13 repelling beads joined by 18 springs

Classical beads a to m move in a plane. Each of the springs ab, af, bc, be, bg, cd, de, ef, eg, gh, gk, hi, hk, hm, ij, jk, kl, lm has the energy r²/2, and each of the 78 pairs of beads adds 1/r, r being their distance. Springs can cross. Enclose the lowest energy E₀.

Bounds are rounded outwards (lower ones down, upper ones up), the best c down, and energies in other dimensions up. Unless stated otherwise, gaps come from the printed bounds.

For any w > 0, 1/r ≥ m(w) − wr²/2 with m = (3/2)w^(1/3), and equality at w = 1/r³. Giving each pair a weight w leaves Σ m(w) plus a quadratic form in the positions, with the matrix Ω = L − L(w), where L is the springs' graph Laplacian and L(w) that of the weights. So Ω ⪰ 0 proves E₀ ≥ Σ m(w).

Equal weights. The degrees are 2, 4, 2, 2, 4, 2, 4, 4, 2, 2, 4, 2, 2, and det(λ − L) = λ(λ − 1)²(λ − 3)²(λ² − 4λ + 1)(λ² − 8λ + 13)³. Its lowest nonzero root, 0.26795, must cover the eigenvalue 13w of L(w), so w = 0.02061 (rounded down) and E₀ ≥ 32.07.

Paths. There are 18, 24, 20, 16 pairs at graph distances D = 1, 2, 3, 4. Try w = c/D³. By Cauchy–Schwarz a pair's r² is at most D times the sum of r² along a shortest path, so it loads each spring there by c/D², shared equally among such paths. The loads, divided by c, are
bg eg gh gk: 1 + 4/4 + 8/9 + 8/16 = 3.3889
ab bc de ef hi hm jk kl: 1 + 3/4 + 3/9 + 4/16 = 2.3333
be hk: 1 + 2/4 + (2/3)/9 = 1.5741
af cd ij lm: 1 + 1/4 + (2/3)/9 = 1.3241
Loads up to 1 keep Ω ⪰ 0, so c ≈ 0.2951. The unrounded c gives m ≈ 0.9986, 0.4993, 0.3329, 0.2497 and E₀ ≥ 40.61. Testing Ω directly allows c = 0.3541, for 43.15.

Free weights. E is convex in the Gram matrix of the beads, so its minimum in 12 dimensions is easy to find, and its unrounded distances give the best w, here rounded down.
pairs | D | r | w | m | r in 2D
ab bc de ef hi hm jk kl | 1 | 1.387 | 0.374 | 1.0807 | 1.33–1.51
af cd ij lm | 1 | 1.116 | 0.719 | 1.3438 | 1.05
be hk | 1 | 1.039 | 0.892 | 1.4439 | 0.87
bg eg gh gk | 1 | 1.620 | 0.235 | 0.9257 | 1.23–2.09
ac df im jl | 2 | 2.176 | 0.097 | 0.6892 | 2.13–2.72
ae bd bf ce hj hl ik km | 2 | 1.756 | 0.184 | 0.8532 | 1.37–1.98
ag cg dg fg gi gj gl gm | 2 | 2.688 | 0.0514 | 0.5577 | 2.32–3.08
bh bk eh ek | 2 | 3.155 | 0.0318 | 0.4752 | 2.45–4.19
ad cf il jm | 3 | 2.446 | 0.0683 | 0.6131 | 2.62
ah ak bi bj bl bm ch ck dh dk ei ej el em fh fk | 3 | 4.146 | 0.014 | 0.3615 | 3.39–5.10
ai aj al am ci cj cl cm di dj dl dm fi fj fl fm | 4 | 5.090 | 0.00758 | 0.2947 | 3.76–6.16
Ω has the diagonal 0.448, 1.637, 0.448, 0.448, 1.637, 0.448, 2.649, 1.637, 0.448, 0.448, 1.637, 0.448, 0.448, and exact elimination finds only the positive pivots 0.448, 0.763, 0.112, 0.214, 0.03, 0.005, 0.384, 0.881, 0.177, 0.01, 0.006, 0.006. So E₀ ≥ 49.50. Weights of 14 digits (0.02 s) give 49.53, and with the best of 150 descents in 2D,
49.53 ≤ E₀ ≤ 50.78.

Relative to the upper bound, the gap is 37% with equal weights, 20% with paths, 15% with the best c and 2.5% with free weights. The relaxed optimum spans 5 dimensions (numerically), with Σx² = 55.2, 4.74, 4.74, 1.78, 1.78 along its principal axes. The trial has Σx² = 59.3, 11.9. Of the gap, from unrounded values, 9.2% is the quadratic form Ω, and the tangents lose 90.8%, led by the rows of bg (21.7%), ae (19.5%) and ah (9.9%). The best energies found in 1D (81.31) and in 3D (49.55) obey the same bound.